Temple's bound for H₅⁴⁺ as a bow tie

Nucleus 1 (charge 1) is at (0,0,0); nuclei 2,3 (charge 1) are at height z = 2, 1.25 from the z axis, at azimuths 0° and 180°; nuclei 4,5 (charge 1) are at height z = −2, 1.25 from the z axis, at azimuths 0° and 180°. They are held fixed. An electron in ℝ³, at distances r₁, …, r₅ from them, has H = −½Δ − 1/r₁ − … − 1/r₅ in atomic units. We enclose its ground energy E from a trial function's mean ⟨H⟩ and variance σ².

Bounds are rounded outwards (lower ones down, upper ones up), and gaps come from the printed numbers. Each basis's ⟨H⟩ and Eckart's numerator are rounded up, and ρ and Eckart's denominator down.

The point group D₂h makes the sites within {2–5} equivalent. The distances, which the sums use unrounded, are
site | to 1 | to 2 | to 3 | to 4 | to 5 | others' charge/distance, summed | ⟨H⟩ in its 1s orbital
1 | 0 | 2.36 | 2.36 | 2.36 | 2.36 | 1.70 | −2.15
2 | 2.36 | 0 | 2.5 | 4 | 4.72 | 1.29 | −1.76

The ground state has no node, so the group leaves it unchanged, and all trial functions below are invariant too. If ρ is at most the next level of that symmetry, then ⟨(H−E)(H−ρ)⟩ ≥ 0, so E ≥ ⟨H⟩ − σ²/(ρ − ⟨H⟩) once ⟨H⟩ < ρ. Birman–Schwinger with N Sturmian shells on each of the 5 sites and a bounded tail certifies these floors under the first three such levels:
N | lowest | second | third | time
2 | −2.85 | −2.67 | −1.89 | 20 ms
4 | −2.28 | −1.74 | −1.17 | 20 ms
6 | −2.24 | −1.59 | −1.12 | 30 ms
8 | −2.24 | −1.57 | −1.11 | 60 ms
12 | −2.23 | −1.55 | −1.11 | 0.5 s
18 | −2.225 | −1.545 | −1.104 | 7.5 s
So take ρ = −1.55.

As a first trial function u, add up
2e^(−0.12r₁²) + 10e^(−0.6r₁²) + 5e^(−4r₁²);
2e^(−0.6rᵢ²) + 2e^(−4rᵢ²) for i = 2–5.
With T = −½Δ and V = T − H, normalized u has ⟨T⟩ = 0.526, ⟨V⟩ = 2.724, ‖Tu‖² = 1.048, 2⟨Tu,Vu⟩ = 4.457 and ⟨V²⟩ = 8.545. So ⟨H⟩ is in [−2.199, −2.198] and σ² = ‖Hu‖² − ⟨H⟩² ≈ 1.048 − 4.457 + 8.545 − 4.833, from unrounded integrals, is at most 0.304, which gives E ≥ −2.199 − 0.304/0.648 ≥ −2.67.

Now give each site Gaussians with exponents 0.03×2.5ʲ, j = 0–31 for s, 1–10 for p, 1–6 for d and 2–4 for f, and keep their combinations of that symmetry; the interval integrals take 6.6 s. Temple uses the Ritz vector, and Lehmann's bound is Temple's maximized over the basis, which grows in j or in angular momentum, whichever gives the smaller σ². The split is the percentage of σ² within 0.1 of a site, from 0.1 to 1, and beyond 1 (uncertified).
basis | size | ⟨H⟩ | σ² ≤ | split | Temple | Lehmann | its gap/(−E)
s, j≤3 | 8 | −2.171 | 0.401 | 36/54/10 | −2.82 | −2.71 | 24%
s, j≤6 | 14 | −2.214 | 0.247 | 78/17/5 | −2.59 | −2.51 | 13%
s, j≤10 | 22 | −2.2155 | 0.0679 | 65/17/18 | −2.318 | −2.306 | 4.1%
s, j≤15 | 32 | −2.2155 | 0.0288 | 18/39/43 | −2.259 | −2.251 | 1.6%
sp, j≤15 | 52 | −2.2232 | 0.00837 | 53/17/30 | −2.236 | −2.235 | 0.53%
sp, j≤20 | 62 | −2.22326 | 0.00440 | 11/32/57 | −2.2298 | −2.2294 | 0.28%
spd, j≤20 | 92 | −2.224227 | 0.000589 | 77/11/12 | −2.22511 | −2.22503 | 0.036%
spd, j≤25 | 102 | −2.224227 | 0.000195 | 31/34/35 | −2.22452 | −2.22444 | 0.0096%
spdf, j≤25 | 114 | −2.224236 | 0.000102 | 55/24/21 | −2.22439 | −2.22435 | 0.0051%
spdf, j≤31 | 126 | −2.2242360 | 5.88×10⁻⁵ | 22/42/36 | −2.224324 | −2.224283 | 0.0021%
In the last row Temple's bound is 5.88×10⁻⁵/0.674 ≈ 8.7×10⁻⁵ under ⟨H⟩, and beats the Sturmian floor −2.225.

Raising the top exponent from 7.3 to 286 divides σ² by 3.6 and lifts Temple's bound by 0.27, while the unrounded ⟨H⟩ moves by 0.001. A missing cusp costs variance in proportion to (charge × ψ)² at the site. The best ψ has |ψ| = 0.55 at {1} and |ψ| = 0.17 at {2–5}, which, counting every site, predicts shares of 72% and 28%; within 0.1 of the sites, the row s, j≤6 has 74% and 26%.

Leaving out some of the 126 functions moves the two unrounded bounds as follows:
left out | ⟨H⟩ rises by | Lehmann falls by
j>10 | 5.5×10⁻⁶ | 0.057
exponents up to 0.075 | 1.0×10⁻⁶ | 2.3×10⁻⁶
p | 0.00066 | 0.0054
d | 0.00079 | 0.0039
f | 8.6×10⁻⁶ | 9.2×10⁻⁵
those on {1} | 0.046 | 0.013
those on {2–5} | 0.024 | 0.019

The second level's floor from N = 2, −2.67, is under E itself and can't serve as ρ. With ρ = −1.74 from N = 4, Temple's last gap would be 0.00012 in place of 8.7×10⁻⁵. Ignoring symmetry, ρ couldn't exceed the first excited level, about −1.875 (uncertified), which would widen the gap at least 1.9-fold. Lehmann's method with two levels under ρ = −1.11 gives E ≥ −2.224264. Its floor for the second level of this symmetry, with the second Ritz value, puts that level in [−1.542541, −1.542487], which is [0.681695, 0.681777] above E. By Eckart's inequality, at most (⟨H⟩ − E)/(ρ − E) ≤ 2.8×10⁻⁵/0.674 ≤ 4.2×10⁻⁵ of the last Ritz vector's squared norm lies outside the true state. Altogether −2.224264 ≤ E ≤ −2.224236.